Raising a lower bound a few operators at a time: the out-of-plane π electrons of the radical [CH2]OC#N

The radical C₂H₂NO (SMILES [CH2]OC#N, with its heavy atoms numbered from the left). Bond lengths in Å: C3–N 1.15. We keep 5 electrons in 4 localized ROHF/cc-pVDZ orbitals of the doublet, and freeze the other 24. Filled in the mean field: 1 = p(O), 2 = π(C3–N). Half filled: 3 = p(C1). Empty: 4 = π*(C3–N).

Let a_p and b_p remove an up and a down electron from orbital p, and E_pq = a_p†a_q + b_p†b_q. Then H = Σ h_pq E_pq + ½ Σ (pq|rs) (E_pq E_rs − δ_qr E_ps) is defined by these rounded integrals, with h_pq = h_qp and (pq|rs) = (qp|rs) = (rs|pq). Any others are set to zero. That can drop small repulsion integrals, apart from their mean field, which we add to h. With that and the rounding, this H is only a model of the active space. Energies are in millihartree.
h11 = −2240, h22 = −1755, h33 = −1441, h44 = −1415, h12 = −92, h13 = 94, h14 = 70, h23 = 22, h24 = −123, h34 = 3
(11|11) = 703, (11|22) = 269, (11|33) = 365, (11|44) = 344, (22|22) = 544, (22|33) = 186, (22|44) = 521, (33|33) = 532, (33|44) = 213, (44|44) = 542
(12|12) = 7, (13|13) = 47, (14|14) = 42, (23|23) = 4, (24|24) = 144, (34|34) = 8
(11|12) = 12, (11|13) = −93, (11|14) = −106, (11|23) = −13, (11|24) = 67, (11|34) = 33, (22|12) = −5, (22|13) = −29, (22|14) = 47, (22|23) = 22, (22|24) = −40, (22|34) = −34, (33|13) = 53, (33|14) = −30, (33|23) = −21, (33|24) = 29, (33|34) = 29, (44|12) = 5, (44|13) = −43, (44|14) = 34, (44|23) = 14, (44|34) = −28
(12|13) = −4, (12|14) = 2, (12|23) = −4, (12|24) = 27, (13|14) = 20, (13|23) = −3, (13|24) = −10, (14|23) = 4, (14|24) = −7, (14|34) = −16, (23|24) = −19, (23|34) = −4, (24|34) = 10

E₀ is the lowest energy of this finite-basis H for 5 electrons with total spin 1/2. ⟨H⟩ is linear in the moments γ_pq = ⟨E_pq⟩ and Γ(pq|rs) = ⟨E_pq E_rs⟩ − δ_qr γ_ps, the spin-free one- and two-electron reduced density matrices (RDMs). As H is real, we can take the state to be real, with γ_pq = γ_qp and Γ(pq|rs) = Γ(rs|pq) = Γ(qp|sr). Minimizing ⟨H⟩ over all values of the moments that meet a chosen set of necessary conditions is a semidefinite program, and gives a lower bound (the variational 2-RDM method, or bootstrap).

Our operators are the excitations E_pq, the triplet excitations M_pq = √6 b_p†a_q, the singlet pairs S_pq = b_q a_p + b_p a_q, the triplet pairs T_pq = √6 a_q a_p, the hole pairs S† and T†, and c_p = √2 a_p and c†. The square roots only clear fractions. Averaging a state over all directions of its spin leaves γ and Γ unchanged, so we always do so, for trial states too. Then γ and Γ determine the averages of our operators' products. Normal ordering gives
⟨E_pq†E_rs⟩ = δ_pr γ_qs + Γ(qp|rs)
⟨M_pq†M_rs⟩ = 3δ_pr γ_qs − Γ(qp|rs) − 2Γ(qs|rp)
⟨S_pq†S_rs⟩ = Γ(pr|qs) + Γ(ps|qr)

The N-representability conditions that we impose are:
- Sum rules, two for the number of electrons and one for the total spin: Σ γ_pp = 5, Σ_r Γ(pq|rr) = 4γ_pq and Σ Γ(pq|qp) = −4.
- Box bounds: 0 ≤ γ_pp ≤ 2, 0 ≤ Γ(pp|qq) ≤ 4, and any other γ is within ±1 and Γ within ±2.
- ⟨A†A⟩ ≥ 0 for each single operator A above.
- The square O†O has ⟨O†O⟩ ≥ 0 for every real combination O of the operators in a chosen basis, so that their moment matrix ⟨A†B⟩ is positive semidefinite. It has a block for each type of operator, and the constant 1 counts as type E. Complete blocks give the P (S, T), Q (S†, T†) and G (E, M) conditions.

This H is small enough to diagonalize, so we do that first. To make a trial state, we take the main kets of the exact lowest state, and optimize and round their amplitudes. This trial state, which we don't normalize, gives an upper bound. In its kets, pq creates the singlet pair a_p†b_q† + a_q†b_p†, pp creates a_p†b_p†, and a lone p creates a_p†.
ψ = 200|11 22 3⟩ − 30|11 44 3⟩ − 5|11 33 4⟩ − 4|22 44 3⟩ − 3|11 34 2⟩ + 3|11 44 2⟩ − 3|12 44 3⟩ + 3|22 33 4⟩ − 2|22 44 1⟩ + |14 33 2⟩ − |24 33 1⟩
Its energy is U ≈ −6095.293, and its correlation energy, counted from its first ket, is 24. The orbitals hold 2.00, 1.95, 1.00 and 0.05 electrons. By the gap we mean U minus the lower bound, and by a gain or loss a rise or fall of the lower bound. We also solve with complete blocks beforehand, and use that bound and E₀ to judge our progress and decide when to stop.

We start with the operators that come nearest to annihilating ψ, those whose ⟨A†A⟩ in ψ is under 0.2 times its average over all states with this number and spin:
Block E: E12, E13, E14, E21, E23, E24, E34, E44
Block M: all but M31, M32, M33, M41, M42 and M43
Block S: S14, S24, S33, S34, S44
Block S†: all but S34† and S44†
Block T: T14, T24, T34
Block T†: all but T34†
Block c: c4
Block c†: c1†, c2†
The bound is then −6811.

At each step we look for single operators or small groups that would rule out the current minimizer, and shortlist them, mainly by cheap estimates that use ψ. We try each candidate by solving again, and keep the one that raises the bound most per operator. Those that we show or work through are picked afterwards: the winner, and a sample that favours large gains and violations. Choices are made before rounding, and ties or very near ties are broken arbitrarily. Gains, losses and computed bounds follow from the rounded gaps, so a very small gain or loss shows as zero. Moments, matrix entries, weights and other diagnostics are each rounded from unrounded values, so they can disagree in the last digits, or show as zero when small. Numbers are computed in floating point unless they are called proved. Proved bounds are rounded outwards, and the windows between them come from the printed numbers, as do percentages. By the minimizer we mean the optimal moments, taken near their analytic centre if they aren't unique.

The dual solution is a certificate: it writes ⟨H⟩ as the bound plus nonnegative terms, such as weighted squares. A term's slack is its value in ψ, so the slacks add up to the gap and show where the bound, or ψ, falls short. In a tight certificate, an operator's square can therefore have a large weight only if the operator nearly annihilates ψ. A certificate's split into squares isn't unique, so squares that we quote in different places can come from different splits. In tables, O combines the new operators, and perhaps some already in the basis, so that its square has a negative average at the minimizer.

Step 1. The gap is 716. We try 35 candidates, and show 10.
Terms with most slack, taking at most one from each block: 144(2 + Γ(24|24)) has 246; 42(2 + Γ(14|14)) has 82.
The off-diagonal moments that lower the minimizer's energy most, relative to ψ, are Γ(24|24) = −2 (−0.29 in ψ; coefficient 144 in ⟨H⟩, counting every term with this moment), γ24 = 1 (0.01 in ψ; coefficient −246 in ⟨H⟩) and Γ(14|22) = −2 (0.00 in ψ; coefficient 94 in ⟨H⟩).
add | O | ⟨O†O⟩ | in ψ | gain
E11, E41, E42 | E14 + E23 − 0.8 E42 + 0.7 E11 + 0.7 E41 | −17 | 4.0 | 658
E42 | E13 + E14 − E42 | −6.0 | 1.9 | 434
M33 | M24 + 0.7 M33 | −5.5 | 1.5 | 22
M41 | M13 + M14 − M41 | −18 | 5.5 | 276
M42 | M14 + M23 + M42 | −18 | 5.6 | 413
S22 | S34 − 0.6 S22 | −3.4 | 1.4 | 338
S23 | S44 + 0.9 S23 | −6.4 | 0.83 | 58
S44† | S11† − S12† + S44† | −12 | 3.6 | 480
c1 | c4 + 0.4 c1 | −0.48 | 0.37 | 2
c3† | c2† − 0.6 c3† | −0.84 | 0.40 | 2
We keep S44†, which puts a singlet pair into π*(C3–N). To see why S22† and S44† go together, note that S22†|11 44 3⟩ = S44†|11 22 3⟩. These kets have amplitudes −30 and 200 in ψ, so they cancel in S22† + 0.15 S44†. Its square averages to 0.0024 in ψ, against 0.090 for S22† alone. The new certificate has S44† in the square of S22† + 0.29 S11† − 0.22 S13† + 0.21 S44† + …, with weight 169, and its cross terms with S44† supply all of the coefficient 144 of Γ(24|24) in ⟨H⟩.

Step 2. The gap is 236.4. We try 28 candidates, and show 8.
Terms with most slack: 40(2 + Γ(13|14)) has 79; 38(2 − Γ(23|24)) has 75; 20(2 − Γ(13|24)) has 40.
Off the diagonal, the energy is lowered most by Γ(13|14) = −2 (−0.01 in ψ; coefficient 40 in ⟨H⟩), Γ(23|24) = 2 (0.02 in ψ; coefficient −38 in ⟨H⟩), γ23 = −1 (0.00 in ψ; coefficient 44 in ⟨H⟩) and Γ(22|23) = −0.99 (0.00 in ψ; coefficient 44 in ⟨H⟩).
The minimizer has Γ(23|24) = 2 (0.02 in ψ; coefficient −38 in ⟨H⟩), γ22 = 1.92, γ44 = 0.06, Γ(22|33) = 1.92, Γ(22|44) = 0.03, Γ(23|32) = −0.96 and Γ(24|42) = −0.02. For O = M24 + 0.8 M32,
⟨O†O⟩ = [3γ44 − 2Γ(22|44) − Γ(24|42)] + 0.64[3γ22 − 2Γ(22|33) − Γ(23|32)] − 4.8Γ(23|24) = 0.14 + 1.84 − 9.60 = −7.62, against 1.9 in ψ.
Adding M32 would constrain Γ(23|24), Γ(13|24), Γ(14|23) and Γ(23|34), whose box-bound terms have slack 75 + 40 + 16 + 16 = 147. It gains 103.7.
Other candidates:
add | O | ⟨O†O⟩ | in ψ | gain
1 | E23 + 0.6 | −0.78 | 0.38 | 1.6
E22 | E23 + 0.4 E22 | −0.92 | 0.65 | 1.6
E31 | E14 + 0.8 E31 | −2.6 | 0.62 | 115.3
M31 | M14 − 0.8 M31 | −7.7 | 1.9 | 87.2
S11, S22 | S34 + 0.5 S11 − 0.5 S22 | −6.0 | 1.9 | 150.0
S34† | S11† + 0.9 S34† | −6.4 | 0.74 | 172.2
T23 | T34 − 0.5 T23 | −1.1 | 0.80 | 10.6
We keep S34†, which puts a singlet pair into p(C1) and π*(C3–N). The new certificate has S34† in the square of S11† − 0.95 S22† − 0.4 S23† + 0.17 S34† + …, with weight 60, and its cross terms with S34† supply all of the coefficient 40 of Γ(13|14) in ⟨H⟩.

Step 3. The gap is 64.2. We try 22 candidates.
Terms with most slack: 19(2 − Γ(13|24)) has 38; 8.8(2 + Γ(14|23)) has 17.
Off the diagonal, the energy is lowered most by Γ(13|24) = 2 (0.01 in ψ; coefficient −20 in ⟨H⟩), Γ(14|23) = −2 (−0.01 in ψ; coefficient 8 in ⟨H⟩) and γ24 = 0.07 (0.01 in ψ; coefficient −246 in ⟨H⟩).
As a check, we then solve for each operator not yet in block E, with these gains: the constant → 0.0; E11 → 0.0; E22 → 0.0; E31 → 49.9; E32 → 52.8; E33 → 0.0; E41 → 45.0; E42 → 56.7; E43 → 0.0.
And for each not yet in block M: M31 → 33.4; M32 → 45.5; M33 → 0.2; M41 → 20.6; M42 → 43.0; M43 → 0.1.
And for each not yet in block S: S11 → 0.2; S12 → 0.3; S13 → 0.1; S22 → 5.4; S23 → 0.2.
And for each not yet in block T: T12 → 41.8; T13 → 0.0; T23 → 0.0.
And for each not yet in block T†: T34† → 53.9.
The best of these is also the best of our candidates. We keep E42, which moves an electron from π(C3–N) to π*(C3–N). Note that E24|11 44 3⟩ = E42|11 22 3⟩. These kets have amplitudes −30 and 200 in ψ, so they cancel in E24 + 0.15 E42. Its square averages to 0.0017 in ψ, against 0.046 for E24 alone. The new certificate has E42 in the square of E24 − 0.45 E13 + 0.2 E42 − 0.14 E44 + …, with weight 154, and its cross terms with E42 supply 62 of the coefficient 144 of Γ(24|24) in ⟨H⟩.

Step 4. The gap is 7.53. We try 21 candidates, and show 8.
Terms with most slack: the square of E24 − 0.41 E13 − 0.27 E14 + 0.21 E42 + … with weight 137 has 1.6; the square of S13† − 0.95 S22† − 0.95 S11† − 0.4 S24† + … with weight 45 has 1.4.
(a) The minimizer has γ24 = 0.07 (0.01 in ψ; coefficient −246 in ⟨H⟩) and Γ(14|41) = −0.067 (−0.046 in ψ; coefficient 42 in ⟨H⟩). For A = E14, B = E12, C = E44 and D = E41,
⟨A†A⟩ = γ44 + Γ(14|41) = 0.0097
⟨A†B⟩ = γ24 + Γ(12|41) = 0.0040, ⟨B†B⟩ = γ22 + Γ(12|21) = 0.014
⟨A†C⟩ = Γ(14|44) = −0.0199, ⟨B†C⟩ = Γ(12|44) = 0.016, ⟨C†C⟩ = γ44 + Γ(44|44) = 0.100
⟨A†D⟩ = Γ(14|14) = −0.088, ⟨B†D⟩ = Γ(12|14) = 0.001, ⟨C†D⟩ = γ14 + Γ(14|44) = −0.05, ⟨D†D⟩ = γ11 + Γ(14|41) = 1.92
So O = A − 0.5B + 0.3C + 0.05D has ⟨O†O⟩ = −0.0041, against 0.0088 in ψ.
Adding E41 gains 0.91.
(b) The minimizer has Γ(44|44) = 0.024 (0.046 in ψ), Γ(24|24) = −0.33 (−0.29 in ψ; coefficient 144 in ⟨H⟩) and Γ(22|22) = 1.93. For O = S44 + 0.2 S22,
⟨O†O⟩ = 2Γ(44|44) + 0.08Γ(22|22) + 0.8Γ(24|24) = 0.048 + 0.154 − 0.264 = −0.062, against 0.014 in ψ.
Adding S22 gains 3.34.
Gains from other candidates: E32 → 1.20; E43 → 0.21; M31 → 0.16; M33 → 0.31; M33 and M42 → 2.10; S11 → 0.06.
We keep S22, which takes a singlet pair from π(C3–N). Note that S44|11 44 3⟩ = S22|11 22 3⟩. These kets have amplitudes −30 and 200 in ψ, so they cancel in S44 + 0.15 S22. Its square averages to 0.0046 in ψ, against 0.092 for S44 alone. The new certificate has S22 in the square of S44 − 0.44 S24 − 0.32 S34 + 0.16 S22 + …, with weight 54, and its cross terms with S22 supply 36 of the coefficient 144 of Γ(24|24) in ⟨H⟩.

Step 5. The gap is 4.19. We try 21 candidates, and show 9.
Slack in each block or other part of the certificate, leaving out any that rounds to zero: E 0.48, M 1.02, S 0.54, S† 1.68, T† 0.47.
Terms with most slack: the square of S11† − 0.87 S23† − 0.78 S22† − 0.69 S24† + … with weight 17 has 0.9; the square of M12 − 0.83 M22 − 0.46 M23 + 0.37 M21 + … with weight 37 has 0.8; the square of S44 − 0.5 S24 − 0.42 S34 + 0.19 S14 + … with weight 51 has 0.5.
The minimizer has Γ(23|34) = 0.17 (0.02 in ψ; coefficient −8 in ⟨H⟩) and Γ(22|44) = 0.013 (0.004 in ψ). For A = M24, B = M42 and C = M33,
⟨A†A⟩ = 3γ44 − 2Γ(22|44) − Γ(24|42) = 0.148
⟨A†B⟩ = −3Γ(24|24) = 0.91, ⟨B†B⟩ = 3γ22 − 2Γ(22|44) − Γ(24|42) = 5.82
⟨A†C⟩ = −2Γ(23|34) − Γ(24|33) = −0.37, ⟨B†C⟩ = −2Γ(23|34) − Γ(24|33) = −0.37, ⟨C†C⟩ = 3γ33 − 3Γ(33|33) = 2.98
So O = A − 0.15B + 0.1C has ⟨O†O⟩ = −0.027, against 0.026 in ψ.
Adding M33 and M42 gains 0.74, and separately they gain 0.01 and 0.35.
Other candidates:
add | O | ⟨O†O⟩ | in ψ | gain
E31 | E24 + 0.15 E42 − 0.1 E31 | −0.0073 | 0.0089 | 0.54
E32 | E34 − 0.9 E14 − 0.3 E32 | −0.069 | 0.088 | 0.60
E41 | E14 + 0.8 E13 + 0.4 E23 + 0.1 E41 − 0.06 E42 | −0.0066 | 0.015 | 0.21
E43 | E14 + 0.8 E23 − 0.2 E43 | −0.0048 | 0.047 | 0.10
M32 | M22 − 0.6 M12 + 0.4 M23 − 0.3 M21 + 0.2 M24 − 0.06 M32 | −0.0034 | 0.023 | 0.10
S11 | S44 + 0.3 S33 + 0.16 S22 + 0.04 S11 | −0.0054 | 0.0057 | 0.23
S23 | S34 − 0.2 S23 | −0.013 | 0.051 | 0.45
T34† | T12† − 0.1 T34† | −0.012 | 0.024 | 0.38
We keep E32, which moves an electron from π(C3–N) to p(C1).

Step 6. The gap is 3.59. We try 23 candidates, and show 9.
The minimizer has Γ(14|23) = −0.07 (−0.01 in ψ; coefficient 8 in ⟨H⟩) and Γ(14|14) = −0.08 (−0.04 in ψ; coefficient 42 in ⟨H⟩). For A = E14, B = E34, C = E32 and D = E41,
⟨A†A⟩ = γ44 + Γ(14|41) = 0.0063
⟨A†B⟩ = Γ(14|43) = −0.0059, ⟨B†B⟩ = γ44 + Γ(34|43) = 0.031
⟨A†C⟩ = Γ(14|23) = −0.065, ⟨B†C⟩ = γ24 + Γ(23|34) = 0.122, ⟨C†C⟩ = γ22 + Γ(23|32) = 0.96
⟨A†D⟩ = Γ(14|14) = −0.084, ⟨B†D⟩ = Γ(14|34) = 0.04, ⟨C†D⟩ = Γ(14|32) = 0.00, ⟨D†D⟩ = γ11 + Γ(14|41) = 1.94
So O = A − 0.2B + 0.1C + 0.05D has ⟨O†O⟩ = −0.0027, against 0.0094 in ψ.
Adding E41 gains 0.41.
Other candidates:
add | O | ⟨O†O⟩ | in ψ | gain
1 | E24 − 0.5 E13 + 0.3 E14 + 0.16 E42 + 0.06 E44 − 0.03 | −0.00050 | 0.0018 | 0.06
E22 | E24 − 0.5 E13 + 0.3 E14 + 0.16 E42 + 0.05 E44 − 0.01 E22 | −0.00040 | 0.0016 | 0.06
E41, E43 | E14 + 0.4 E23 + 0.1 E32 − 0.1 E43 + 0.06 E41 | −0.0058 | 0.021 | 0.72
M33, M42 | M24 + 0.4 M13 − 0.16 M42 + 0.07 M33 | −0.013 | 0.014 | 0.34
S11 | S44 + 0.3 S33 + 0.15 S22 + 0.04 S11 | −0.0052 | 0.0053 | 0.25
S11, S13, S23 | S44 + 0.16 S22 − 0.1 S13 + 0.1 S23 + 0.04 S11 | −0.014 | 0.015 | 0.96
S23 | S44 − 0.6 S34 + 0.2 S23 + 0.16 S22 | −0.017 | 0.033 | 0.34
T34† | T12† − 0.04 T34† | −0.0015 | 0.0026 | 0.05
We keep E41, which moves an electron from p(O) to π*(C3–N). The new certificate has E41 in the square of E14 − 0.73 E24 + 0.72 E13 + 0.07 E41 + …, with weight 47, and its cross terms with E41 supply 6.9 of the coefficient 42 of Γ(14|14) in ⟨H⟩.

Step 7. The gap is 3.18. We try 22 candidates, and show 8.
(a) The minimizer has Γ(24|34) = −0.0336 (−0.015 in ψ; coefficient 20 in ⟨H⟩), Γ(24|24) = −0.3039 (−0.293 in ψ; coefficient 144 in ⟨H⟩), Γ(22|22) = 1.945, Γ(22|23) = −0.027, Γ(22|33) = 1.95, Γ(23|32) = −0.98 and Γ(44|44) = 0.0491. For O = S44 + 0.16 S22 + 0.1 S23,
⟨O†O⟩ = 2Γ(44|44) + 0.0512Γ(22|22) + 0.01[Γ(22|33) + Γ(23|32)] + 0.64Γ(24|24) + 0.4Γ(24|34) + 0.064Γ(22|23) = 0.0982 + 0.0996 + 0.0097 − 0.1945 − 0.0134 − 0.0017 = −0.0021, against 0.0090 in ψ.
Adding S23 gains 0.34.
(b) The minimizer has γ34 = −0.023 (−0.004 in ψ; coefficient 6 in ⟨H⟩) and Γ(33|34) = −0.013 (−0.003 in ψ; coefficient 58 in ⟨H⟩). For A = E33, B = E34, C = E22 and D = E44,
⟨A†A⟩ = γ33 + Γ(33|33) = 1.0153
⟨A†B⟩ = γ34 + Γ(33|34) = −0.0360, ⟨B†B⟩ = γ44 + Γ(34|43) = 0.029
⟨A†C⟩ = Γ(22|33) = 1.9523, ⟨B†C⟩ = Γ(22|34) = −0.0333, ⟨C†C⟩ = γ22 + Γ(22|22) = 3.893
⟨A†D⟩ = Γ(33|44) = 0.0590, ⟨B†D⟩ = Γ(34|44) = 0.0015, ⟨C†D⟩ = Γ(22|44) = 0.0094, ⟨D†D⟩ = γ44 + Γ(44|44) = 0.103
So O = A + 0.6B − 0.5C − 0.5D has ⟨O†O⟩ = −0.0060, against 0.0053 in ψ.
Adding E22 and E33 gains 0.86, and separately they gain 0.05 and 0.06.
Gains from other candidates: E22, E33 and E43 → 1.20; M31 → 0.07; M43 → 0.10; S11 → 0.24; S11, S13 and S23 → 0.90; T34† → 0.02.
We keep E22 and E33. The sum E22 + E44 counts the electrons in π(C3–N) and π*(C3–N) together, and that number fluctuates much less than its parts: its variance is 0.0034 in ψ, against 0.089 for E22 alone. The new certificate has E22 in the square of E33 − 0.52 E14 − 0.52 E44 − 0.5 E22 + …, with weight 78.

Step 8. The gap is 2.324. We try 22 candidates, and show 8.
Slack by part: E 0.92, M 0.25, S 0.11, S† 0.88, T† 0.16.
Terms with most slack: the square of E12 − 0.92 E24 + 0.86 E14 − 0.52 E34 + … with weight 53 has 0.6; the square of S13† − 0.91 S11† − 0.53 S22† − 0.33 S12† + … with weight 71 has 0.44.
(a) The minimizer has Γ(14|34) = 0.037 (0.010 in ψ; coefficient −32 in ⟨H⟩) and Γ(23|34) = 0.10 (0.02 in ψ; coefficient −8 in ⟨H⟩). For A = E14, B = E23, C = E43 and D = E41,
⟨A†A⟩ = γ44 + Γ(14|41) = 0.00459
⟨A†B⟩ = Γ(14|32) = 0.00016, ⟨B†B⟩ = γ33 + Γ(23|32) = 0.0256
⟨A†C⟩ = Γ(14|34) = 0.0371, ⟨B†C⟩ = Γ(23|34) = 0.100, ⟨C†C⟩ = γ33 + Γ(34|43) = 0.977
⟨A†D⟩ = Γ(14|14) = −0.0625, ⟨B†D⟩ = Γ(14|23) = −0.040, ⟨C†D⟩ = γ13 + Γ(14|43) = 0.023, ⟨D†D⟩ = γ11 + Γ(14|41) = 1.95
So O = A + 0.3B − 0.07C + 0.04D has ⟨O†O⟩ = −0.00059, against 0.0067 in ψ.
Adding E43 gains 0.345.
(b) The minimizer has Γ(13|24) = 0.044 (0.015 in ψ; coefficient −20 in ⟨H⟩) and Γ(24|24) = −0.300 (−0.293 in ψ; coefficient 144 in ⟨H⟩). For A = E24, B = E42 and C = E31,
⟨A†A⟩ = γ44 + Γ(24|42) = 0.04783
⟨A†B⟩ = Γ(24|24) = −0.3004, ⟨B†B⟩ = γ22 + Γ(24|42) = 1.949
⟨A†C⟩ = Γ(13|24) = 0.0445, ⟨B†C⟩ = Γ(13|42) = −0.006, ⟨C†C⟩ = γ11 + Γ(13|31) = 1.00
So O = A + 0.15B − 0.04C has ⟨O†O⟩ = −0.00033, against 0.0022 in ψ.
Adding E31 gains 0.292.
Gains from other candidates: M33 → 0.026; M41 → 0.017; S11 → 0.083; S13 and S23 → 0.231; S23 → 0.078; T34† → 0.054.
We keep E43, which moves an electron from p(C1) to π*(C3–N).

Step 9. The gap is 1.979. We try 21 candidates, and show 8.
(a) The minimizer has Γ(24|24) = −0.300 (−0.293 in ψ; coefficient 144 in ⟨H⟩) and Γ(13|24) = 0.05 (0.01 in ψ; coefficient −20 in ⟨H⟩). For A = M24, B = M13 and C = M42,
⟨A†A⟩ = 3γ44 − 2Γ(22|44) − Γ(24|42) = 0.1391
⟨A†B⟩ = −2Γ(12|43) − Γ(13|42) = 0.0107, ⟨B†B⟩ = 3γ33 − 2Γ(11|33) − Γ(13|31) = 0.014
⟨A†C⟩ = −3Γ(24|24) = 0.900, ⟨B†C⟩ = −Γ(13|24) − 2Γ(14|23) = 0.029, ⟨C†C⟩ = 3γ22 − 2Γ(22|44) − Γ(24|42) = 5.84
So O = A − 0.4B − 0.15C has ⟨O†O⟩ = −0.0023, against 0.0057 in ψ.
Adding M42 gains 0.310.
(b) The minimizer has Γ(13|24) = 0.05 (0.01 in ψ; coefficient −20 in ⟨H⟩) and Γ(24|24) = −0.300 (−0.293 in ψ; coefficient 144 in ⟨H⟩). For A = E24, B = E34, C = E42 and D = E31,
⟨A†A⟩ = γ44 + Γ(24|42) = 0.04800
⟨A†B⟩ = Γ(24|43) = 0.0029, ⟨B†B⟩ = γ44 + Γ(34|43) = 0.019
⟨A†C⟩ = Γ(24|24) = −0.3001, ⟨B†C⟩ = Γ(24|34) = −0.004, ⟨C†C⟩ = γ22 + Γ(24|42) = 1.949
⟨A†D⟩ = Γ(13|24) = 0.0501, ⟨B†D⟩ = γ14 + Γ(13|34) = −0.019, ⟨C†D⟩ = Γ(13|42) = −0.007, ⟨D†D⟩ = γ11 + Γ(13|31) = 1.00
So O = A − 0.2B + 0.15C − 0.05D has ⟨O†O⟩ = −0.0011, against 0.0034 in ψ.
Adding E31 gains 0.381.
Gains from other candidates: M31 → 0.045; M32 → 0.200; M43 → 0.073; S12 and S13 → 0.095; S23 → 0.006; T34† → 0.060.
We keep E31, which moves an electron from p(O) to p(C1).

Step 10. The gap is 1.598. We try 16 candidates, and show 8.
add | O | ⟨O†O⟩ | in ψ | gain
M33, M41, M42 | M24 − 0.15 M42 + 0.1 M33 + 0.02 M41 | −0.013 | 0.025 | 0.401
M33, M42 | M24 − 0.15 M42 + 0.1 M33 | −0.012 | 0.026 | 0.373
M41 | M14 + 0.7 M11 − 0.4 M12 + 0.1 M24 + 0.1 M34 − 0.03 M41 | −0.00078 | 0.0029 | 0.014
M42 | M24 + 0.6 M22 + 0.2 M23 − 0.15 M42 | −0.0036 | 0.0067 | 0.248
M43 | M22 + 0.3 M44 + 0.15 M23 − 0.1 M21 + 0.09 M24 + 0.01 M43 | −0.00031 | 0.0020 | 0.056
S11 | S44 + 0.15 S22 + 0.03 S11 | −0.0027 | 0.0037 | 0.070
S13 | S44 + 0.15 S22 + 0.1 S34 − 0.03 S13 | −0.00050 | 0.0046 | 0.014
T34† | T24† − 0.1 T23† − 0.03 T34† | −0.0022 | 0.0038 | 0.036
We keep M42, which moves an electron from π(C3–N) to π*(C3–N) and flips its spin. Note that M24|11 44 3⟩ = −M42|11 22 3⟩. These kets have amplitudes −30 and 200 in ψ, so they cancel in M24 − 0.15 M42. Its square averages to 0.0046 in ψ, against 0.14 for M24 alone. The new certificate has M42 in the square of M22 + 0.93 M24 + 0.52 M11 − 0.13 M42 + …, with weight 38, and its cross terms with M42 supply 27 of the coefficient 144 of Γ(24|24) in ⟨H⟩.

Step 11. The gap is 1.350. We try 17 candidates, and show 9.
Slack by part: E 0.55, M 0.23, S 0.02, S† 0.40, T† 0.15.
Terms with most slack: the square of E14 − 0.84 E24 + 0.65 E12 + 0.37 E23 + … with weight 86 has 0.33; the square of S13† − 0.81 S11† − 0.72 S22† − 0.62 S24† + … with weight 48 has 0.24; the square of M22 + 0.93 M24 + 0.54 M11 + 0.4 M44 + … with weight 38 has 0.19.
add | O | ⟨O†O⟩ | in ψ | gain
M33 | M24 − 0.15 M42 + 0.06 M33 | −0.0075 | 0.010 | 0.125
M41 | M14 − 0.6 M44 + 0.3 M13 − 0.03 M41 + 0.02 M42 | −0.00094 | 0.0029 | 0.023
M43 | M11 + 0.7 M44 − 0.6 M12 − 0.3 M13 + 0.1 M23 + 0.02 M43 | −0.00051 | 0.0031 | 0.028
S11 | S44 + 0.4 S33 + 0.15 S22 + 0.03 S11 | −0.0022 | 0.0043 | 0.015
S11, S12, S13 | S44 + 0.15 S22 − 0.04 S13 + 0.03 S11 − 0.03 S12 | −0.0033 | 0.0019 | 0.083
S11, S13, S23 | S44 + 0.5 S33 + 0.15 S22 − 0.05 S13 + 0.05 S23 + 0.03 S11 | −0.0063 | 0.0047 | 0.044
S12 | S44 + 0.5 S33 − 0.3 S24 + 0.16 S22 − 0.03 S12 | −0.0011 | 0.0041 | 0.006
S13 | S44 + 0.5 S33 + 0.15 S22 − 0.05 S13 | −0.00079 | 0.0062 | 0.006
T34† | T24† + 0.6 T12† − 0.15 T23† − 0.03 T34† | −0.00074 | 0.0025 | 0.015
We keep M33, which flips the spin in p(C1).

Step 12. The gap is 1.225. We try 20 candidates, and show 10.
add | O | ⟨O†O⟩ | in ψ | gain
E11 | E12 + 0.28 E23 − 0.17 E21 − 0.1 E11 + 0.1 E22 − 0.013 E43 | −0.000094 | 0.0021 | 0.055
M32 | M24 + 0.3 M13 − 0.15 M42 + 0.03 M32 + 0.03 M33 | −0.0013 | 0.0028 | 0.057
M32, M41, M43 | M24 − 0.15 M42 + 0.03 M32 + 0.03 M33 − 0.02 M43 + 0.01 M41 | −0.0025 | 0.0012 | 0.182
M41 | M24 − 0.9 M14 + 0.4 M44 − 0.17 M42 + 0.04 M33 + 0.04 M41 | −0.00083 | 0.0062 | 0.028
S11 | S44 + 0.5 S33 + 0.15 S22 + 0.03 S11 | −0.0027 | 0.0046 | 0.010
S11, S12, S13 | S44 + 0.4 S33 + 0.15 S22 − 0.06 S13 + 0.03 S11 − 0.03 S12 | −0.0073 | 0.0038 | 0.082
S11, S13 | S44 + 0.5 S33 + 0.15 S22 − 0.06 S13 + 0.03 S11 | −0.0060 | 0.0059 | 0.033
S11, S23 | S44 + 0.6 S33 + 0.15 S22 + 0.05 S23 + 0.03 S11 | −0.0058 | 0.0045 | 0.022
S13 | S44 + 0.6 S33 + 0.15 S22 − 0.06 S13 | −0.0028 | 0.0073 | 0.009
T34† | T24† + 0.9 T12† + 0.7 T14† − 0.2 T23† − 0.02 T34† | −0.00090 | 0.0015 | 0.015
We keep M32, M41 and M43.

With 15 operators added, the bound is −6096.336 and the gap is 1.043. We stop here, because little is left to gain in this way.

Gains from completing one block: E → 0.031; M → 0.128; S → 0.098; T → 0.000; T† → 0.013.
Completing every block, which gives all of P, Q and G, would leave a gap of 0.808. Adding the T1 and T2 conditions as well, ⟨O†O + OO†⟩ ≥ 0 for every cubic O, would leave 0.124.

To see which of the first 11 choices still matter, we take each out of the final basis in turn:
operators | gain when added | loss if removed now
S44† | 480 | 2.31
S34† | 172.2 | 1.446
E42 | 56.7 | 1.532
S22 | 3.34 | 0.045
E32 | 0.60 | 0.324
E41 | 0.41 | 0.383
E22, E33 | 0.86 | 0.850
E43 | 0.345 | 0.155
E31 | 0.381 | 0.348
M42 | 0.248 | 0.271
M33 | 0.125 | 0.217

The sum-of-squares certificate for the conditions that we chose, rounded to rational numbers and verified in exact arithmetic, proves E₀ ≥ −6096.336. These are some of its main squares:
weight | operator | slack
173 | S11† − 0.18 S14† − 0.18 S13† − 0.08 S12† + … | 0.13
131 | E24 − 0.52 E14 + 0.24 E33 + 0.16 E42 + … | 0.08
112 | S24† + 0.49 S14† − 0.21 S22† − 0.12 S23† + … | 0.02
93 | E33 − 0.54 E44 − 0.5 E22 − 0.37 E14 + … | 0.13
83 | M24 + 0.25 M11 + 0.22 M14 − 0.17 M22 + … | 0.05
36 | S22† + 0.59 S14† + 0.49 S12† + 0.15 S44† + … | 0.01
Since S11† puts an electron into the nearly full p(O), it nearly annihilates ψ, and its square averages to only 0.0024 there.

With the trial state, we have proved −6096.336 ≤ E₀ ≤ −6095.292, a window of 1.044, or 4.4% of ψ's correlation energy. Our earlier diagonalization gave E₀ ≈ −6095.416, so the lower bound is off by 0.920 and the upper by 0.124.